Two electrons in an elliptic quantum dot in a magnetic field

Two electrons in a trap with frequencies 1 and 3, and a magnetic field of cyclotron frequency 1, have the relative Hamiltonian H = p² + ¼[1.25x² + 9.25y²] − 0.5L + λ/r on ℝ², in oscillator units, with λ = 6 and L the angular momentum. E₁ ≤ E₂ ≤ … are its singlet levels that are even under inversion.

Bounds, including ρ, are rounded outwards (lower ones down, upper ones up), and the starting bound on E₈ is lowered by a further 0.001. Gaps come from the printed numbers.

At λ = 0 the modes have frequencies ½[√(4² + 1²) ∓ √(2² + 1²)], so the levels 0.94352(i + ½) + 3.17959(j + ½), with i + j even, begin with 2.0616 at (0, 0), 3.9486 at (2, 0), 5.8356 at (4, 0), 6.1847 at (1, 1), 7.7227 at (6, 0), 8.0717 at (3, 1), 8.4207 at (0, 2) and 9.6097 at (8, 0). The tangent 6/r ≥ 9/2.32 − 3r²/2.32³ takes 0.9610 off each squared trap frequency, leaving modes 0.1862 and 3.0072. So E₁ ≥ 5.476 from 3.8793 + 0.5 × 0.1862 + 0.5 × 3.0072 and E₂ ≥ 5.848 from 3.8793 + 2.5 × 0.1862 + 0.5 × 3.0072.

Trial functions are rᵏ exp(ilθ) exp(−0.45r²), with θ the angle from the x axis and |l| ≤ k ≤ D, where the two lowest powers of l = 0 enter only as 1 + λr to keep ⟨H²⟩ finite. H sends rᵏ to (l² − k²)rᵏ⁻² + λrᵏ⁻¹ + (1.8k + 1.8 − 0.5l)rᵏ + (1.5025 − 2 cos²θ)rᵏ⁺², and between l = −2, 0 and 2, cos²θ has diagonal 1/2, 1/2, 1/2 and couplings 1/4 and 1/4.

Levels rise with λ, and if Eₙ₊₁ ≥ ρ, a state with mean η < ρ and variance σ² proves Eₙ ≥ η − σ²/(ρ − η). So start from E₈ ≥ 9.608, and raise λ while the Ritz value of E₇ (D = 28) stays under that.
λ | Ritz values just below η | η − σ²/(ρ − η) | from here on
1.3 | 6.61, 7.04, 8.35, 8.77 | 9.5662 − (5.9×10⁻⁵)/(9.608 − 9.5662) | E₇ ≥ 9.564
2.7 | 6.07, 7.43, 7.87, 9.00 | 9.4811 − (5.1×10⁻⁵)/(9.564 − 9.4811) | E₆ ≥ 9.48
3.6 | 5.13, 6.63, 7.93, 8.36 | 9.4260 − 0.00018/(9.48 − 9.4260) | E₅ ≥ 9.422
5.6 | 6.10, 7.66, 8.96 | 9.3499 − (5.2×10⁻⁵)/(9.422 − 9.3499) | E₄ ≥ 9.349

At λ = 6, take ρ = 9.349. On the lowest three Ritz vectors, each negative eigenvalue μ of H − ρ against (H − ρ)² gives one of Lehmann's lower bounds ρ + 1/μ, from E₃ down. E₁'s gap is relative to its Coulomb shift 4.21.
D | functions | E₃ | E₂ | E₁ | σ² for E₁ | gap | time
4 | 12 | [6.64, 9.95] | [−3.69, 9.14] | ≤ 6.593 | 1.2 | – | 10 ms
6 | 24 | [6.90, 9.46] | [5.72, 8.42] | ≤ 6.371 | 0.53 | – | 20 ms
8 | 40 | [7.40, 9.30] | [6.20, 8.08] | [−1.58, 6.31] | 0.20 | 187% | 20 ms
12 | 84 | [8.13, 9.19] | [7.27, 7.87] | [6.266, 6.278] | 0.017 | 0.29% | 40 ms
16 | 144 | [8.81, 9.16] | [7.821, 7.844] | [6.27567, 6.27600] | 0.00089 | 0.0078% | 80 ms
24 | 312 | [9.1465, 9.1489] | [7.842166, 7.842215] | [6.27595137, 6.27595172] | 1.0×10⁻⁶ | 8.3×10⁻⁶% | 0.21 s
32 | 544 | [9.1488401, 9.1488447] | [7.842211592, 7.842211646] | [6.275951681, 6.275951682] | 6.7×10⁻¹⁰ | 2.4×10⁻⁸% | 0.50 s
Neither 3.9486 nor 5.848 could have served as Temple's ρ for E₁. E₁'s trial state has weights 0.0009, 0.0100, 0.0809, 0.3404, 0.3543, 0.1544, 0.0454, 0.0107, 0.0022, 0.0004 in l = −6, −4, −2, 0, 2, 4, 6, 8, 10, 12, and under 0.0001 in each other l.